Raising a lower bound with T1 and T2 operators, a few at a time: 6 electrons in 6 orbitals of the cyanomethyl anion with its C2–C3 bond stretched to 2.95 Å

The cyanomethyl anion (C₂H₂N⁻, SMILES N#C[CH2-], with its heavy atoms numbered from the left), with its C2–C3 bond stretched from 1.35 to 2.95 Å. Bond lengths in Å: C3–H4, C3–H5 1.09. We keep 6 electrons in 6 delocalized RHF/cc-pVDZ orbitals, named by their main parts, and freeze the other 16. Filled in the mean field: 1 = σ(C3–H4) + σ(C3–H5) + sp(C3), 2 = σ(C3–H4) − σ(C3–H5), 3 = sp(C3). Empty: 4 = p(C3), 5 = σ*(C3–H4) + σ*(C3–H5), 6 = σ*(C3–H4) − σ*(C3–H5).

Let a_p and b_p remove an up and a down electron from orbital p, and E_pq = a_p†a_q + b_p†b_q. Then H = Σ h_pq E_pq + ½ Σ (pq|rs) (E_pq E_rs − δ_qr E_ps) is defined by these rounded integrals, with h_pq = h_qp and (pq|rs) = (qp|rs) = (rs|pq). Any others are set to zero. That can drop small repulsion integrals. With that and the rounding, this H is only a model of the active space. Energies are in millihartree.
h11 = −3103, h22 = −2737, h33 = −2509, h44 = −2577, h55 = −2032, h66 = −2056, h13 = −6, h14 = 8, h15 = −372, h26 = −339, h34 = −10, h35 = 128, h45 = −45
(11|11) = 570, (11|22) = 532, (11|33) = 479, (11|44) = 521, (11|55) = 533, (11|66) = 525, (22|22) = 531, (22|33) = 445, (22|44) = 469, (22|55) = 504, (22|66) = 521, (33|33) = 564, (33|44) = 511, (33|55) = 430, (33|66) = 490, (44|44) = 599, (44|55) = 471, (44|66) = 501, (55|55) = 540, (55|66) = 503, (66|66) = 556
(12|12) = 151, (13|13) = 72, (14|14) = 81, (15|15) = 94, (16|16) = 52, (23|23) = 27, (24|24) = 21, (25|25) = 72, (26|26) = 112, (34|34) = 42, (35|35) = 27, (36|36) = 55, (45|45) = 37, (46|46) = 21, (56|56) = 99
(11|13) = −31, (11|14) = 2, (11|15) = 89, (11|26) = 54, (11|34) = 4, (11|35) = −28, (11|45) = 5, (22|13) = −21, (22|14) = 2, (22|15) = 39, (22|26) = 33, (22|35) = −7, (33|13) = 62, (33|14) = −5, (33|15) = 72, (33|26) = 102, (33|35) = −39, (33|45) = 16, (44|13) = 33, (44|14) = −31, (44|15) = 111, (44|26) = 110, (44|34) = −10, (44|35) = −37, (44|45) = 5, (55|13) = −48, (55|14) = 11, (55|15) = 68, (55|26) = 15, (55|34) = 6, (55|35) = −19, (55|45) = 4, (66|13) = 9, (66|14) = −5, (66|15) = 51, (66|26) = 67, (66|34) = −5, (66|35) = −12, (66|45) = 2
(12|16) = −2, (12|23) = −17, (12|24) = 6, (12|25) = −59, (12|36) = 68, (12|46) = −19, (12|56) = 106, (13|14) = 2, (13|15) = −3, (13|26) = 52, (13|35) = −2, (13|45) = 13, (14|26) = −15, (14|34) = 32, (14|35) = 13, (14|45) = 44, (15|26) = 70, (15|34) = 8, (15|35) = −39, (15|45) = 12, (16|23) = 28, (16|24) = −8, (16|25) = 43, (16|36) = 7, (16|56) = −24, (23|24) = −2, (23|25) = 20, (23|36) = 8, (23|46) = 2, (23|56) = −26, (24|25) = −7, (24|36) = 2, (24|46) = 15, (24|56) = 8, (25|36) = −33, (25|46) = 10, (25|56) = −63, (26|35) = −34, (26|45) = 11, (34|35) = 5, (34|45) = 11, (36|46) = −11, (36|56) = 46, (46|56) = −13

E₀ is the lowest energy of this finite-basis H for 6 electrons with total spin 0. ⟨H⟩ is linear in the moments γ_pq = ⟨E_pq⟩ and Γ(pq|rs) = ⟨E_pq E_rs⟩ − δ_qr γ_ps, the spin-free one- and two-electron reduced density matrices (RDMs). As H is real, we can take the state to be real, with γ_pq = γ_qp and Γ(pq|rs) = Γ(rs|pq) = Γ(qp|sr). Minimizing ⟨H⟩ over all values of the moments that meet a chosen set of necessary conditions is a semidefinite program, and gives a lower bound (the variational 2-RDM method, or bootstrap).

Our operators are the excitations E_pq, the triplet excitations M_pq = √6 b_p†a_q, the singlet pairs S_pq = b_q a_p + b_p a_q, the triplet pairs T_pq = √6 a_q a_p, the hole pairs S† and T†, and c_p = √2 a_p and c†. The square roots only clear fractions. Averaging a state over all directions of its spin leaves γ and Γ unchanged, so we always do so, for trial states too. Then γ and Γ determine the averages of our operators' products, through ⟨a_p†a_q⟩ = γ_pq/2, ⟨a_p†b_r†b_s a_q⟩ = [2Γ(pq|rs) + Γ(ps|rq)]/6 and ⟨a_p†a_r†a_s a_q⟩ = [Γ(pq|rs) − Γ(ps|rq)]/6, and the same with a and b exchanged.

The N-representability conditions that we impose are:
- Sum rules, two for the number of electrons and one for the total spin: Σ γ_pp = 6, Σ_r Γ(pq|rr) = 5γ_pq and Σ_r Γ(pr|rq) = −γ_pq.
- The square O†O has ⟨O†O⟩ ≥ 0 for every real combination O of the operators in a chosen basis, so that their moment matrix ⟨A†B⟩ is positive semidefinite. It has a block for each type of operator, and the constant 1 counts as type E. Complete blocks give the P (S, T), Q (S†, T†) and G (E, M) conditions.

For a cubic operator O, the three-body terms cancel in the anticommutator {O†, O} = O†O + OO†, which we take as its square. So ⟨{O†, O}⟩ ≥ 0 is one more condition on the same moments (Erdahl). Cubic operators in the basis get blocks of their own, with entries ⟨{A†, B}⟩. The blocks Ec and Ma hold the products E_pq c_r (spin 1/2) and M_pq a_r (spin 3/2), and if complete they give the T2 condition. Sc and Ta hold S_pq c_r (spin 1/2) and T_pq a_r (spin 3/2), and give T1. Not all are independent, as S_pq c_r + S_qr c_p + S_rp c_q = 0.

This H is small enough to diagonalize, so we do that first. To make a trial state, we take the main kets of the exact lowest state, and optimize and round their amplitudes. This trial state, which we don't normalize, gives an upper bound. In its kets, pq creates the singlet pair a_p†b_q† + a_q†b_p†, and pp creates a_p†b_p†.
ψ = 500|11 22 33⟩ − 103|11 22 44⟩ − 33|11 33 66⟩ − 27|22 33 44⟩ − 23|11 33 55⟩ + 22|13 22 44⟩ − 22|22 33 55⟩ − 19|11 22 66⟩ + 14|12 33 56⟩ − 14|13 22 55⟩ − 13|11 23 56⟩ − 11|22 33 66⟩ − 8|11 22 55⟩ − 7|11 22 45⟩ + 7|11 44 66⟩ + 7|22 44 55⟩ − 6|11 22 34⟩ + 6|13 22 45⟩ + 5|11 22 35⟩ + 5|11 44 55⟩ − 5|15 26 33⟩ − 4|11 33 44⟩ + 4|11 33 45⟩ − 4|12 44 56⟩ + 4|22 44 66⟩ − 3|12 33 46⟩ + 3|15 22 44⟩ + 3|33 55 66⟩ + 2|11 55 66⟩ + 2|13 26 44⟩ − 2|13 44 66⟩ + 2|13 55 66⟩ + 2|15 22 33⟩ + 2|15 22 34⟩ − 2|22 35 44⟩ + 2|23 44 56⟩ + 2|33 44 66⟩ − |11 35 66⟩ + |14 26 33⟩ + |15 26 44⟩
Its energy is U ≈ −9758.654, and its correlation energy, counted from its first ket, is 50. The orbitals hold 1.98, 1.98, 1.91, 0.10, 0.02 and 0.02 electrons, each rounded separately. By the gap we mean U minus the lower bound, and by a gain or loss a rise or fall of the lower bound. We also use E₀ to judge our progress and decide when to stop.

We start with every linear and quadratic operator in the basis. The bound is then −9769.79.

At each step we look for single operators or small groups that would rule out the current minimizer, and shortlist them, mainly by cheap estimates that use ψ. We try each candidate by solving again, and keep the one that raises the bound most per operator. Those that we show or work through are picked afterwards: the winner, and a sample that favours large gains and violations. Choices are made before rounding, and ties or very near ties are broken arbitrarily. Gains, losses and computed bounds follow from the rounded gaps, so a very small gain or loss shows as zero. Moments, matrix entries, weights and other diagnostics are each rounded from unrounded values, so they can disagree in the last digits, or show as zero when small. Numbers are computed in floating point unless they are called proved. Proved bounds are rounded outwards, and the windows between them come from the printed numbers, as do percentages. By the minimizer we mean the optimal moments, taken near their analytic centre if they aren't unique.

Step 1. The gap is 11.14. We try 39 candidates, and show 6.
The off-diagonal moments that lower the minimizer's energy most, relative to ψ, are Γ(26|33) = −0.029 (0.000 in ψ; coefficient 204 in ⟨H⟩, counting every term with this moment), Γ(15|44) = −0.027 (−0.005 in ψ; coefficient 222 in ⟨H⟩), Γ(14|14) = −0.16 (−0.10 in ψ; coefficient 81 in ⟨H⟩) and Γ(15|26) = −0.122 (−0.095 in ψ; coefficient 140 in ⟨H⟩).
Gains from some candidates: M11a5, M13a5 and M31a5 → 0.41; M11a5 and M31a5 → 0.31; M13a5, M31a3 and M31a5 → 0.23; T12a4, T24a5 and T34a6 → 0.24; T14a5 → 0.08; T23a6 → 0.08.
A larger group can help where its members can't. So when progress is slow, we may also add many of a block's operators at once, and repeatedly drop those that the certificate needs least. Of the groups along the way that are small enough for one step (never over 14) and keep over 15% of the gain that the pruning starts with, we take the one that gains most per operator. Blocks that are hardly violated or lack fewer than four operators are left out. A dash means that the operators added gain too little to be worth pruning, or that pruning left no such group. In blocks Ec, Ma and Sc the pruning starts from only 64 of the missing operators.
block | lowest eigenvalue if complete | missing operators | gain from all | group left by pruning | its gain | per operator
Ec | −0.058 | 216 | 10.81 | E11c1, E13c1, E14c4, E15c5, E25c6, E26c5, E33c1, E33c3, E36c6, E44c1, E44c3, E56c2, E65c2, E66c3 | 1.46 | 0.10
Ma | −0.057 | 90 | 8.47 | M11a5, M11a6, M12a5, M15a6, M31a5, M33a6, M35a6, M41a6, M42a5, M44a6, M53a6, M61a5, M62a6, M63a5 | 2.34 | 0.17
Sc | −0.088 | 90 | 7.70 | S11c3, S11c6, S13c6, S15c2, S33c1, S35c2, S44c2, S44c3, S45c2, S46c1, S55c1, S66c1, S66c2 | 1.17 | 0.090
Ta | −0.013 | 20 | 1.41 | T14a5, T14a6, T23a4, T24a5, T24a6, T25a6, T34a5, T34a6 | 0.91 | 0.11
We keep M11a5, M11a6, M12a5, M15a6, M31a5, M33a6, M35a6, M41a6, M42a5, M44a6, M53a6, M61a5, M62a6 and M63a5.

The dual solution is a certificate: it writes ⟨H⟩ as the bound plus nonnegative terms, such as weighted squares. A term's slack is its value in ψ, so the slacks add up to the gap and show where the bound, or ψ, falls short. In a tight certificate, an operator's square can therefore have a large weight only if the operator nearly annihilates ψ. A certificate's split into squares isn't unique, so squares that we quote in different places can come from different splits.

Step 2. The gap is 8.80. We try 33 candidates, and show 6.
Slack in each block or other part of the certificate, leaving out any that rounds to zero: E 2.8, M 2.0, S 0.8, S† 1.0, T 0.2, T† 0.1, Ma 1.9.
Terms with most slack, taking at most one from each block: the square of M13 + 0.7 M11 + 0.45 M15 + 0.41 M33 + … with weight 33 has 1.0; the square of M63a5 + 0.93 M53a6 + 0.64 M11a6 + 0.43 M12a5 + … with weight 28 has 0.9; the square of E26 + 0.68 E15 + 0.3 E44 − 0.31 + … with weight 187 has 0.8.
Gains from some candidates: M32a5 → 0.15; M43a6 and M63a4 → 0.55; M51a3 → 0.17; M65a6 → 0.14; S15c6, S44c2 and S66c2 → 0.32; T13a4 → 0.01.
We again add many operators at once and prune them. In blocks Ec, Ma and Sc the pruning starts from only 64 of the missing operators.
block | lowest eigenvalue if complete | missing operators | gain from all | group left by pruning | its gain | per operator
Ec | −0.046 | 216 | 8.47 | E11c1, E13c1, E14c4, E15c4, E15c5, E21c2, E31c3, E33c1, E33c3, E41c5, E44c1, E44c3, E45c1 | 0.48 | 0.037
Ma | −0.040 | 76 | 6.13 | M31a2, M31a6, M32a4, M32a5, M42a4, M61a3 | 1.73 | 0.29
Sc | −0.072 | 90 | 5.44 | S13c4, S14c3, S33c4, S33c5, S45c3, S55c4, S66c4 | 0.85 | 0.12
Ta | −0.010 | 20 | 0.51 | – | – | –
We keep M31a2, M31a6, M32a4, M32a5, M42a4 and M61a3.

If a square averages to −v at the minimizer, forcing it up to zero should raise the bound by about kv²/2, where k is its stiffness. A new operator often gains more than that, since it allows other squares too. One extra solve gives the stiffness of every square: 1/k = gᵀ(∇²Φ)⁻¹g, where g is the gradient of that average with respect to the independent moments, and Φ = −μ Σ log det is the interior-point solver's barrier, summed over the blocks and scalar inequalities, at the central path's point with μ = gap/200.

Step 3. The gap is 7.07. We try 30 candidates, and show 6.
Off the diagonal, the energy is lowered most by Γ(14|14) = −0.14 (−0.10 in ψ; coefficient 81 in ⟨H⟩), Γ(15|26) = −0.114 (−0.095 in ψ; coefficient 140 in ⟨H⟩), Γ(25|36) = 0.09 (0.05 in ψ; coefficient −66 in ⟨H⟩) and Γ(15|35) = 0.083 (0.054 in ψ; coefficient −78 in ⟨H⟩).
The minimizer has Γ(15|51) = −0.003 (−0.010 in ψ; coefficient 94 in ⟨H⟩) and γ33 = 1.886 (1.906 in ψ). For A = M11a5, B = M31a5 and C = M51a3,
⟨{A†, A}⟩ = 3γ11 − 3Γ(11|11) − Γ(11|55) − 2Γ(15|51) = 0.010
⟨{A†, B}⟩ = 3γ13 − 3Γ(11|13) − 2Γ(13|55) − Γ(15|53) = −0.016, ⟨{B†, B}⟩ = 3γ33 − 2Γ(11|33) + Γ(11|55) − Γ(13|31) − Γ(15|51) − 2Γ(33|55) − Γ(35|53) = 0.026
⟨{A†, C}⟩ = −3Γ(15|35) = −0.25, ⟨{B†, C}⟩ = −3Γ(35|35) = 0.03, ⟨{C†, C}⟩ = 3γ55 + Γ(11|33) − 2Γ(11|55) − Γ(13|31) − Γ(15|51) − 2Γ(33|55) − Γ(35|53) = 5.65
So O = A + 0.4B + 0.04C has ⟨{O†, O}⟩ = −0.0086, against 0.016 in ψ.
Adding M51a3 would give the enlarged matrix the lowest eigenvalue −0.0074, whose eigenvector's square has stiffness 7900, which suggests a gain of 0.22. It gains 0.23.
Other candidates:
add | lowest eigenvector of the enlarged matrix | eigenvalue −v | eigenvector's square in ψ | k | kv²/2 | gain
M11a4 | 0.7 M11a5 − 0.6 M11a4 + 0.5 M31a5 | −0.011 | 0.012 | 3400 | 0.21 | 0.30
M14a6, M61a4 | 0.7 M41a6 + 0.6 M42a5 + 0.2 M61a4 − 0.2 M53a6 + … | −0.016 | 0.019 | 2400 | 0.31 | 0.43
M32a3 | 0.6 M62a6 + 0.5 M32a3 + 0.4 M42a4 + 0.4 M53a6 + … | −0.0061 | 0.0060 | 12000 | 0.22 | 0.36
M65a6 | 0.7 M11a5 + 0.6 M65a6 + 0.4 M31a5 | −0.0094 | 0.0060 | 8100 | 0.36 | 0.35
S44c2, S66c2 | S66c2 − 0.3 S44c2 | −0.016 | 0.025 | 680 | 0.09 | 0.09
We keep M32a3. The new certificate has M32a3 in the square of M62a6 + 0.46 M53a6 + 0.46 M61a5 + 0.42 M32a3 − 0.14 M32a5 + …, with weight 65, and its cross terms with M32a3 supply −7.9 of the coefficient −14 of Γ(22|35) in ⟨H⟩.

Step 4. The gap is 6.71. We try 32 candidates, and show 4.
Gains from some candidates: M11a4 → 0.27; M12a3 → 0.16; M65a6 → 0.22; T25a6 → 0.05.
We again add many operators at once and prune them. In blocks Ec, Ma and Sc the pruning starts from only 64 of the missing operators.
block | lowest eigenvalue if complete | missing operators | gain from all | group left by pruning | its gain | per operator
Ec | −0.041 | 216 | 6.38 | E11c1, E13c1, E14c4, E15c5, E21c2, E33c1, E33c3, E34c4, E44c1, E44c3, E45c1, E53c3, E54c4, E55c3 | 0.46 | 0.033
Ma | −0.036 | 69 | 4.04 | M12a3, M14a5, M34a5, M41a5, M42a6, M53a4, M62a4 | 1.04 | 0.15
Sc | −0.065 | 90 | 3.58 | S11c3, S33c1, S44c3, S45c3, S55c1, S55c3, S66c1 | 0.92 | 0.13
Ta | −0.0093 | 20 | 0.34 | – | – | –
We keep M11a4.

Step 5. The gap is 6.44. We try 30 candidates, and show 9.
(a) The minimizer has γ33 = 1.887 (1.906 in ψ) and Γ(15|51) = −0.005 (−0.010 in ψ; coefficient 94 in ⟨H⟩). For A = M11a5, B = M11a4, C = M31a5 and D = M51a3,
⟨{A†, A}⟩ = 3γ11 − 3Γ(11|11) − Γ(11|55) − 2Γ(15|51) = 0.0172
⟨{A†, B}⟩ = −Γ(11|45) − 2Γ(14|51) = 0.0076, ⟨{B†, B}⟩ = 3γ11 − 3Γ(11|11) − Γ(11|44) − 2Γ(14|41) = 0.019
⟨{A†, C}⟩ = 3γ13 − 3Γ(11|13) − 2Γ(13|55) − Γ(15|53) = −0.0169, ⟨{B†, C}⟩ = −2Γ(13|54) − Γ(14|53) = 0.005, ⟨{C†, C}⟩ = 3γ33 − 2Γ(11|33) + Γ(11|55) − Γ(13|31) − Γ(15|51) − 2Γ(33|55) − Γ(35|53) = 0.026
⟨{A†, D}⟩ = −3Γ(15|35) = −0.251, ⟨{B†, D}⟩ = −Γ(14|35) − 2Γ(15|34) = 0.07, ⟨{C†, D}⟩ = −3Γ(35|35) = 0.05, ⟨{D†, D}⟩ = 3γ55 + Γ(11|33) − 2Γ(11|55) − Γ(13|31) − Γ(15|51) − 2Γ(33|55) − Γ(35|53) = 5.65
So O = A − 0.5B + 0.5C + 0.05D has ⟨{O†, O}⟩ = −0.011, against 0.018 in ψ.
Adding M51a3 would give eigenvalue −0.0068 and stiffness 10000, so we expect 0.23. It gains 0.25.
(b) The minimizer has γ55 = 0.025 (0.020 in ψ) and γ66 = 0.024 (0.020 in ψ). For A = T25a6,
⟨{A†, A}⟩ = 6 − 3γ22 − 3γ55 − 3γ66 + Γ(22|55) + Γ(22|66) − Γ(25|52) − Γ(26|62) + Γ(55|66) − Γ(56|65) = −0.0039
So O = A has ⟨{O†, O}⟩ = −0.0039, against 0.00092 in ψ.
Adding T25a6 would give eigenvalue −0.0039 and stiffness 2300, so we expect 0.02. It gains 0.02.
(c) The minimizer has γ66 = 0.024 (0.020 in ψ) and Γ(22|66) = 0.008 (0.015 in ψ). For A = S66c2 and B = S44c2,
⟨{A†, A}⟩ = 8 − 4γ22 − 8γ66 + 4Γ(22|66) + 4Γ(66|66) = 0.010
⟨{A†, B}⟩ = 4Γ(46|46) = 0.098, ⟨{B†, B}⟩ = 8 − 4γ22 − 8γ44 + 4Γ(22|44) + 4Γ(44|44) = 0.35
So O = A − 0.3B has ⟨{O†, O}⟩ = −0.017, against 0.030 in ψ.
Adding S44c2 and S66c2 would give eigenvalue −0.016 and stiffness 690, so we expect 0.09. They gain 0.09, though neither helps alone.
Gains from other candidates: M11a2 → 0.07; M12a3 → 0.09; M12a4 → 0.05; M12a6 → 0.17; M14a6 and M61a4 → 0.30; M52a3 → 0.21.
We keep M51a3.

Step 6. The gap is 6.19. We try 30 candidates, and show 9.
Slack by part: E 1.4, M 1.5, S 0.6, S† 0.7, T 0.2, Ma 1.8.
Terms with most slack: the square of M11a6 + 0.82 M31a6 − 0.79 M62a6 + 0.76 M12a5 + … with weight 39 has 0.7; the square of E12 + 0.83 E56 − 0.59 E16 − 0.3 E25 + … with weight 56 has 0.5.
The minimizer has Γ(44|66) = 0.031 (0.002 in ψ) and Γ(11|44) = 0.194 (0.170 in ψ). For A = M41a6, B = M42a5, C = M61a4 and D = M14a6,
⟨{A†, A}⟩ = 3γ44 − 2Γ(11|44) + Γ(11|66) − Γ(14|41) − Γ(16|61) − 2Γ(44|66) − Γ(46|64) = 0.0550
⟨{A†, B}⟩ = Γ(12|65) − Γ(15|62) = −0.0318, ⟨{B†, B}⟩ = 3γ44 − 2Γ(22|44) + Γ(22|55) − Γ(24|42) − Γ(25|52) − 2Γ(44|55) − Γ(45|54) = 0.036
⟨{A†, C}⟩ = −3Γ(46|46) = −0.073, ⟨{B†, C}⟩ = 0, ⟨{C†, C}⟩ = 3γ66 + Γ(11|44) − 2Γ(11|66) − Γ(14|41) − Γ(16|61) − 2Γ(44|66) − Γ(46|64) = 0.27
⟨{A†, D}⟩ = −3Γ(14|14) = 0.365, ⟨{B†, D}⟩ = 0, ⟨{C†, D}⟩ = 3Γ(16|16) = −0.13, ⟨{D†, D}⟩ = 3γ11 − 2Γ(11|44) − 2Γ(11|66) − Γ(14|41) − Γ(16|61) + Γ(44|66) − Γ(46|64) = 5.63
So O = A + 0.7B + 0.2C − 0.06D has ⟨{O†, O}⟩ = −0.011, against 0.031 in ψ.
Adding M14a6 and M61a4 would give eigenvalue −0.013 and stiffness 2200, so we expect 0.19. They gain 0.27, and separately they gain 0.07 and 0.08.
Other candidates:
add | eigenvector | −v | in ψ | k | kv²/2 | gain
M11a2 | 0.6 M11a2 − 0.4 M31a6 − 0.4 M32a5 − 0.3 M32a3 + … | −0.0032 | 0.0041 | 8800 | 0.05 | 0.06
M12a6 | 0.7 M11a5 + 0.6 M12a6 − 0.4 M11a4 + 0.3 M31a5 + … | −0.0069 | 0.0042 | 6200 | 0.15 | 0.24
M21a6 | 0.8 M11a5 − 0.4 M11a4 + 0.3 M31a5 − 0.2 M21a6 + … | −0.0017 | 0.0091 | 21000 | 0.03 | 0.06
M51a2 | 0.6 M11a6 + 0.5 M32a5 + 0.5 M31a6 − 0.03 M51a2 + … | −0.0020 | 0.0065 | 29000 | 0.06 | 0.13
M52a5 | 0.6 M52a5 − 0.3 M32a5 − 0.3 M53a6 − 0.3 M31a6 + … | −0.0032 | 0.0045 | 7100 | 0.04 | 0.06
M55a6 | 0.7 M55a6 − 0.3 M42a5 − 0.3 M41a6 + 0.3 M53a6 + … | −0.0048 | 0.0078 | 3300 | 0.04 | 0.05
S44c2, S66c2 | S66c2 − 0.3 S44c2 | −0.015 | 0.025 | 670 | 0.08 | 0.07
T13a4 | T13a4 | −0.0023 | 0.00092 | 2300 | 0.01 | 0.00
We keep M12a6. Since M12a6 takes an electron from the nearly empty orbital 6, and its adjoint puts an electron into the nearly full orbital 2, both nearly annihilate ψ, and its square averages to only 0.020 there. The new certificate has M12a6 in the square of M11a5 + 0.52 M31a5 + 0.48 M12a6 − 0.45 M11a4 + …, with weight 40, and its cross terms with M12a6 supply 38 of the coefficient 212 of Γ(12|56) in ⟨H⟩.

Step 7. The gap is 5.95. We try 30 candidates, and show 9.
The minimizer has Γ(11|44) = 0.203 (0.170 in ψ) and Γ(44|66) = 0.031 (0.002 in ψ). For A = M41a6, B = M42a5, C = M61a4 and D = M14a6,
⟨{A†, A}⟩ = 3γ44 − 2Γ(11|44) + Γ(11|66) − Γ(14|41) − Γ(16|61) − 2Γ(44|66) − Γ(46|64) = 0.049
⟨{A†, B}⟩ = Γ(12|65) − Γ(15|62) = −0.0319, ⟨{B†, B}⟩ = 3γ44 − 2Γ(22|44) + Γ(22|55) − Γ(24|42) − Γ(25|52) − 2Γ(44|55) − Γ(45|54) = 0.031
⟨{A†, C}⟩ = −3Γ(46|46) = −0.072, ⟨{B†, C}⟩ = 0, ⟨{C†, C}⟩ = 3γ66 + Γ(11|44) − 2Γ(11|66) − Γ(14|41) − Γ(16|61) − 2Γ(44|66) − Γ(46|64) = 0.28
⟨{A†, D}⟩ = −3Γ(14|14) = 0.36, ⟨{B†, D}⟩ = 0, ⟨{C†, D}⟩ = 3Γ(16|16) = −0.12, ⟨{D†, D}⟩ = 3γ11 − 2Γ(11|44) − 2Γ(11|66) − Γ(14|41) − Γ(16|61) + Γ(44|66) − Γ(46|64) = 5.62
So O = A + 0.7B + 0.2C − 0.06D has ⟨{O†, O}⟩ = −0.018, against 0.031 in ψ.
Adding M14a6 and M61a4 would give eigenvalue −0.017 and stiffness 2200, so we expect 0.32. They gain 0.36, and separately they gain 0.12 and 0.10.
Other candidates:
add | eigenvector | −v | in ψ | k | kv²/2 | gain
M12a3 | 0.6 M12a3 + 0.4 M11a6 + 0.3 M12a5 + 0.3 M32a3 + … | −0.0050 | 0.0066 | 2400 | 0.03 | 0.07
M21a3 | 0.5 M11a6 − 0.3 M21a3 + 0.3 M31a6 + 0.3 M63a5 + … | −0.0028 | 0.0078 | 11000 | 0.04 | 0.14
M21a4 | 0.5 M32a5 + 0.4 M31a6 + 0.4 M62a6 + 0.3 M21a4 + … | −0.0018 | 0.0055 | 9500 | 0.02 | 0.05
M52a3 | 0.7 M11a6 + 0.5 M12a5 + 0.3 M53a6 + 0.018 M52a3 + … | −0.0014 | 0.0050 | 73000 | 0.07 | 0.11
M61a4 | 0.6 M42a5 + 0.6 M41a6 − 0.3 M61a5 + 0.2 M61a4 + … | −0.0077 | 0.019 | 2400 | 0.07 | 0.10
M65a6 | 0.7 M65a6 + 0.6 M11a5 + 0.3 M31a5 − 0.3 M11a4 + … | −0.0035 | 0.0038 | 7400 | 0.05 | 0.07
S11c3, S33c1, S44c3 | S44c3 + 0.06 S11c3 − 0.05 S33c1 | −0.038 | 0.030 | 290 | 0.21 | 0.19
S11c3, S44c3, S66c3 | S44c3 − 0.2 S66c3 + 0.06 S11c3 | −0.038 | 0.034 | 310 | 0.22 | 0.22
We keep M14a6 and M61a4.

Step 8. The gap is 5.59. We try 30 candidates, and show 7.
add | eigenvector | −v | in ψ | k | kv²/2 | gain
M21a3 | 0.5 M11a6 + 0.4 M31a6 − 0.4 M21a3 + 0.4 M32a5 + … | −0.0033 | 0.0080 | 6700 | 0.04 | 0.13
M34a6 | 0.8 M41a6 + 0.5 M42a5 + 0.2 M61a4 − 0.04 M34a6 + … | −0.0087 | 0.014 | 6600 | 0.25 | 0.25
M42a3 | 0.4 M31a6 + 0.4 M41a6 − 0.4 M32a4 + 0.07 M42a3 + … | −0.0026 | 0.013 | 4500 | 0.02 | 0.05
M42a6, M54a5, M64a6 | 0.7 M64a6 + 0.6 M54a5 + 0.2 M12a6 + 0.2 M42a6 + … | −0.0069 | 0.0044 | 4900 | 0.12 | 0.16
M43a6 | 0.7 M41a6 + 0.6 M42a5 − 0.2 M43a6 + 0.2 M61a4 + … | −0.010 | 0.0081 | 5400 | 0.27 | 0.35
M53a5 | 0.7 M11a5 + 0.4 M31a5 + 0.4 M12a6 + 0.2 M53a5 + … | −0.0012 | 0.0039 | 47000 | 0.03 | 0.06
M55a6 | 0.7 M55a6 − 0.5 M41a6 − 0.4 M42a5 − 0.2 M33a6 + … | −0.0041 | 0.0088 | 3100 | 0.03 | 0.05
We keep M43a6. The new certificate has M43a6 in the square of M41a6 + 0.86 M42a5 + 0.23 M44a6 − 0.21 M43a6 + …, with weight 27, and its cross terms with M43a6 supply 22 of the coefficient 66 of Γ(13|44) in ⟨H⟩.

Step 9. The gap is 5.24. We try 48 candidates, and show 9.
(a) The minimizer has Γ(13|31) = −1.865 (−1.881 in ψ; coefficient 72 in ⟨H⟩) and Γ(13|51) = −0.015 (−0.019 in ψ; coefficient −6 in ⟨H⟩). For A = M11a3, B = M11a5, C = M12a6 and D = M51a3,
⟨{A†, A}⟩ = 3γ11 − 3Γ(11|11) − Γ(11|33) − 2Γ(13|31) = 0.0075
⟨{A†, B}⟩ = −Γ(11|35) − 2Γ(13|51) = −0.0066, ⟨{B†, B}⟩ = 3γ11 − 3Γ(11|11) − Γ(11|55) − 2Γ(15|51) = 0.0234
⟨{A†, C}⟩ = Γ(12|36) − Γ(16|32) = −0.0027, ⟨{B†, C}⟩ = Γ(12|56) − Γ(16|52) = −0.0077, ⟨{C†, C}⟩ = 3γ11 − 2Γ(11|22) − 2Γ(11|66) − Γ(12|21) − Γ(16|61) + Γ(22|66) − Γ(26|62) = 0.0105
⟨{A†, D}⟩ = 3γ15 − 3Γ(11|15) − Γ(13|35) − 2Γ(15|33) = −0.024, ⟨{B†, D}⟩ = −3Γ(15|35) = −0.230, ⟨{C†, D}⟩ = 0, ⟨{D†, D}⟩ = 3γ55 + Γ(11|33) − 2Γ(11|55) − Γ(13|31) − Γ(15|51) − 2Γ(33|55) − Γ(35|53) = 5.64
So O = A + 0.9B + 0.8C + 0.04D has ⟨{O†, O}⟩ = −0.0036, against 0.027 in ψ.
Adding M11a3 would give eigenvalue −0.0046 and stiffness 6600, so we expect 0.07. It gains 0.14.
(b) The minimizer has Γ(11|33) = 3.750 (3.778 in ψ) and γ44 = 0.116 (0.096 in ψ). For A = T13a5, B = T13a4 and C = T23a6,
⟨{A†, A}⟩ = 6 − 3γ11 − 3γ33 − 3γ55 + Γ(11|33) + Γ(11|55) − Γ(13|31) − Γ(15|51) + Γ(33|55) − Γ(35|53) = 0.003
⟨{A†, B}⟩ = −3γ45 + Γ(11|45) − Γ(14|51) + Γ(33|45) − Γ(34|53) = −0.005, ⟨{B†, B}⟩ = 6 − 3γ11 − 3γ33 − 3γ44 + Γ(11|33) + Γ(11|44) − Γ(13|31) − Γ(14|41) + Γ(33|44) − Γ(34|43) = 0.002
⟨{A†, C}⟩ = Γ(12|56) − Γ(16|52) = −0.008, ⟨{B†, C}⟩ = Γ(12|46) − Γ(16|42) = −0.003, ⟨{C†, C}⟩ = 6 − 3γ22 − 3γ33 − 3γ66 + Γ(22|33) + Γ(22|66) − Γ(23|32) − Γ(26|62) + Γ(33|66) − Γ(36|63) = 0.009
So O = A + 0.9B + 0.7C has ⟨{O†, O}⟩ = −0.015, against 0.0063 in ψ.
Adding T13a4, T13a5 and T23a6 would give eigenvalue −0.0068 and stiffness 1600, so we expect 0.04. They gain 0.05, though none of them helps alone.
Gains from other candidates: M12a3 → 0.12; M13a6 → 0.14; M33a5 → 0.03; M42a6, M54a5 and M64a6 → 0.12; M63a4 → 0.13; M65a6 → 0.05; S15c3, S26c3 and S35c1 → 0.08.
We keep M11a3.

In tables, O combines the new operators, and perhaps some already in the basis, so that its square has a negative average at the minimizer.

Steps 10 to 19, showing only what we keep:
step | gap | add | O | ⟨{O†, O}⟩ | in ψ | gain
10 | 5.10 | M13a6 | M31a6 + 0.6 M32a5 + 0.3 M13a6 − 0.1 M32a4 − 0.04 M61a3 | −0.0029 | 0.0048 | 0.17
11 | 4.93 | M51a6 | M61a5 + 0.5 M51a6 + 0.2 M41a6 + 0.2 M42a5 − 0.1 M43a6 + 0.03 M35a6 | −0.00093 | 0.011 | 0.13
12 | 4.80 | M12a4 | (no short one found with round coefficients and a sizeable violation) | – | – | 0.12
13 | 4.68 | M51a2 | (no short one found with round coefficients and a sizeable violation) | – | – | 0.10
14 | 4.58 | M63a4 | M41a6 − M63a4 + 0.9 M42a5 − 0.5 M43a6 − 0.2 M12a4 − 0.04 M14a6 | −0.0020 | 0.027 | 0.09
15 | 4.49 | M41a2, M42a3 | (no short one found with round coefficients and a sizeable violation) | – | – | 0.20
16 | 4.29 | M21a3 | (no short one found with round coefficients and a sizeable violation) | – | – | 0.08
17 | 4.21 | M21a4 | (no short one found with round coefficients and a sizeable violation) | – | – | 0.07
18 | 4.14 | M22a3 | M11a3 + 0.8 M22a3 + 0.6 M11a5 + 0.4 M12a6 + 0.2 M31a5 + 0.03 M51a3 | −0.0013 | 0.0055 | 0.08
19 | 4.06 | M43a4 | M11a3 + 0.8 M22a3 − 0.7 M43a4 + 0.3 M11a5 + 0.2 M12a6 + 0.02 M51a3 | −0.0011 | 0.0047 | 0.07

Step 20. The gap is 3.99. We try 46 candidates, and show 4.
Slack by part: E 0.84, M 0.51, S 0.24, S† 0.35, T 0.13, Ma 1.92.
Off the diagonal, the energy is lowered most by Γ(25|36) = 0.082 (0.050 in ψ; coefficient −66 in ⟨H⟩), Γ(26|26) = −0.149 (−0.131 in ψ; coefficient 112 in ⟨H⟩) and Γ(15|15) = −0.106 (−0.088 in ψ; coefficient 94 in ⟨H⟩).
Gains from some candidates: M11a2 → 0.04; M23a5 → 0.05; M34a6 → 0.03; T12a6, T13a5 and T23a6 → 0.00.
We again add many operators at once and prune them. In blocks Ec and Sc the pruning starts from only 64 of the missing operators.
block | lowest eigenvalue if complete | missing operators | gain from all | group left by pruning | its gain | per operator
Ec | −0.021 | 216 | 3.66 | – | – | –
Ma | −0.013 | 51 | 1.32 | M21a5, M23a5, M52a5, M65a6 | 0.29 | 0.073
Sc | −0.020 | 90 | 1.30 | – | – | –
Ta | −0.0025 | 20 | 0.02 | – | – | –
We keep M21a5, M23a5, M52a5 and M65a6.
Along the way we also measured M21a5 and M23a5 together, which would have gained 0.17. That is more per operator than our choice, but we passed them over for gaining too little in all.

Steps 21 to 25, showing only what we keep:
step | gap | add | O | ⟨{O†, O}⟩ | in ψ | gain
21 | 3.70 | M34a6 | (no short one found with round coefficients and a sizeable violation) | – | – | 0.06
22 | 3.64 | M52a3 | (no short one found with round coefficients and a sizeable violation) | – | – | 0.07
23 | 3.57 | M24a5 | (no short one found with round coefficients and a sizeable violation) | – | – | 0.05
24 | 3.52 | M45a6 | (no short one found with round coefficients and a sizeable violation) | – | – | 0.06
25 | 3.46 | M54a6 | (no short one found with round coefficients and a sizeable violation) | – | – | 0.06

At steps 11, 14, 17 and 21 we also tried adding many operators at once and pruning them, but got no better small group. With 48 operators added, the bound is −9762.05 and the gap is 3.40. We stop here to keep the program small.

To judge what completing one block would gain, we can add up kv²/2 over the negative eigenvectors that it would have at the last minimizer:
block | lowest eigenvalue | Σ kv²/2 | gain
Ec | −0.016 | 3.4 | 3.07
Ma | −0.0079 | 0.42 | 0.73
Sc | −0.018 | 0.69 | 0.96
Ta | −0.0029 | 0.04 | 0.04
Completing every cubic block would leave a gap of 0.328.

To see which of the first 18 choices still matter, we take each out of the final basis in turn:
operators | gain when added | loss if removed now
M11a5, M11a6, M12a5, M15a6, M31a5, M33a6, M35a6, M41a6, M42a5, M44a6, M53a6, M61a5, M62a6, M63a5 | 2.34 | 5.86
M31a2, M31a6, M32a4, M32a5, M42a4, M61a3 | 1.73 | 1.36
M32a3 | 0.36 | 0.04
M11a4 | 0.27 | 0.22
M51a3 | 0.25 | 0.28
M12a6 | 0.24 | 0.20
M14a6, M61a4 | 0.36 | 0.41
M43a6 | 0.35 | 0.13
M11a3 | 0.14 | 0.17
M13a6 | 0.17 | 0.15
M51a6 | 0.13 | 0.24
M12a4 | 0.12 | 0.16
M51a2 | 0.10 | 0.16
M63a4 | 0.09 | 0.10
M41a2, M42a3 | 0.20 | 0.19
M21a3 | 0.08 | 0.04
M21a4 | 0.07 | 0.04
M22a3 | 0.08 | 0.09

The sum-of-squares certificate for the conditions that we chose, rounded to rational numbers and verified in exact arithmetic, proves E₀ ≥ −9762.06. These are some of its main squares:
weight | operator | slack
91 | M62a6 + 0.58 M61a5 − 0.38 M11a6 − 0.25 M31a6 + … | 0.18
77 | M11a6 + 0.59 M12a5 + 0.25 M33a6 + 0.24 M61a5 + … | 0.34
44 | M61a5 + 0.5 M51a6 − 0.25 M52a5 − 0.19 M44a6 + … | 0.28
38 | M11a5 + 0.72 M11a3 + 0.58 M65a6 + 0.54 M22a3 + … | 0.23
26 | M41a6 + 0.88 M42a5 − 0.4 M63a4 − 0.26 M12a4 + … | 0.60
20 | M31a6 + 0.85 M32a5 − 0.54 M44a6 − 0.44 M33a6 + … | 0.13
Since M31a6 takes an electron from the nearly empty orbital 6, and its adjoint puts an electron into the nearly full orbital 1, both nearly annihilate ψ, and its square averages to only 0.050 there.

With the trial state, we have proved −9762.06 ≤ E₀ ≤ −9758.65, a window of 3.41, or 6.8% of ψ's correlation energy. Our earlier diagonalization gave E₀ ≈ −9758.91, so the lower bound is off by 3.15 and the upper by 0.26.